Barta's bound for the XY model on a 12-site fragment of the body-centred cubic lattice

For 12 spins 1/2, H = Σ (SᵢˣSⱼˣ + SᵢʸSⱼʸ) over 18 bonds: 1–3, 1–4, 2–3, 2–4, 3–5, 3–6, 4–5, 4–6, 4–7, 4–8, 5–9, 5–10, 6–9, 6–10, 7–10, 8–10, 9–11, 9–12. Bound the lowest energy E with total Sᶻ = 0, and the step from E to the lowest energy with Sᶻ = 1.

Bounds are rounded outwards (lower ones down, upper ones up) unless marked “about”, and the stars' minima are rounded down. Errors and the step's range come from the printed bounds.

Rotating the sublattice {3,4,9,10} by π about z (Marshall) makes every exchange element −1/2, so E ≥ min Hψ/ψ for any ψ > 0 on the 924 configurations with 6 spins down. If a counts antiparallel bonds, ψ = 1 has Hψ/ψ = −0.5a. As a is at most 16 and averages 18×2×6×6/(12×11) = 108/11, −8 ≤ E ≤ −4.909.

Take ψ = tᵃ with t = 1.12. Exchanging an antiparallel bond's spins adds −½t^(the change in a) to the diagonal energy. The worst configuration at each a:
a | configurations | down spins of the worst | Hψ/ψ
16 | 2 | {1,2,5,6,7,8} | −½(2t⁻² + 4t⁻⁴ + 8t⁻⁶ + 2t⁻⁸) ≥ −4.499
15 | 16 | {1,2,5,6,7,11} | −½(t⁻¹ + t⁻² + 9t⁻⁴ + 4t⁻⁶) ≥ −4.719
14 | 24 | {1,2,5,7,8,9} | −½(t² + 2t⁻¹ + 6t⁻² + 5t⁻⁴) ≥ −5.501
13 | 16 | {3,5,6,7,8,11} | −½(2t² + t⁻¹ + 6t⁻² + 4t⁻⁴) ≥ −5.364
12 | 72 | {1,3,5,7,8,9} | −½(2t² + 4 + 2t⁻¹ + 4t⁻²) ≥ −5.742
11 | 180 | {3,4,5,7,8,11} | −½(2t² + t + 6 + 2t⁻²) ≥ −5.612
10 | 164 | {1,2,4,5,7,9} | −½(2t⁴ + 2t² + 4 + 2t⁻¹) ≥ −5.721
9 | 256 | {1,4,5,7,9,11} | −½(8t² + t) ≥ −5.578
8 | 134 | {1,3,5,6,9,10} | −½(3t⁴ + 3t² + 2t) ≥ −5.362
7 | 36 | {1,2,4,7,8,11} | −½(2t⁶ + t³ + 4t²) ≥ −5.186
6 | 24 | {1…5,7} | −½(4t⁴ + 2t²) ≥ −4.402
So E ≥ −5.742. Raising t worsens the row a = 10, and lowering it a = 12. Numerically, those values of a hold 17% and 13% of the true state's weight.

For comparison, a star of d bonds with Sᶻ = m has its lowest level at −Δ/4 − ½√((d+1)²/4 + (Δ² − 1)m²) if |m| ≤ (d − 1)/2, where Δ = 0 is the zz coupling. Its polarized states, at Δd/4, lie higher. H is the sum of the stars of 4 and 6 bonds around {3,4,9,10}, with the minima −½√(2.5² − 1×0.5²) and −½√(3.5² − 1×0.5²), so E ≥ −3×1.225 − 1.733 = −5.408.

The eigenvector certifies −5.16849 ≤ E ≤ −5.16848. Barta's and Rayleigh's bounds, each optimized, with parameters counted after symmetry and errors relative to that upper end:
  tᵃ (1 parameter): −5.739 (11%) and −5.106 (1.2%)
  a factor per bond (6 parameters): −5.460 (5.6%) and −5.141 (0.53%)
  + pairs at distance 2 (15 parameters): −5.230 (1.2%) and −5.16772 (0.015%)
  + all pairs (15 parameters): −5.230 (1.2%) and −5.16772 (0.015%)
Rayleigh's best t is about 1.120, and at its unrounded value Barta's bound is about −5.741.

With 5 spins down, such functions give [−5.163, −5.0769]. So by them alone the step lies between −5.163 + 5.16772 = 0.00472 and −5.0769 + 5.23 = 0.1531. That sector's eigenvector certifies [−5.07843, −5.07842], and the two eigenvectors narrow the difference to [0.09005, 0.09007].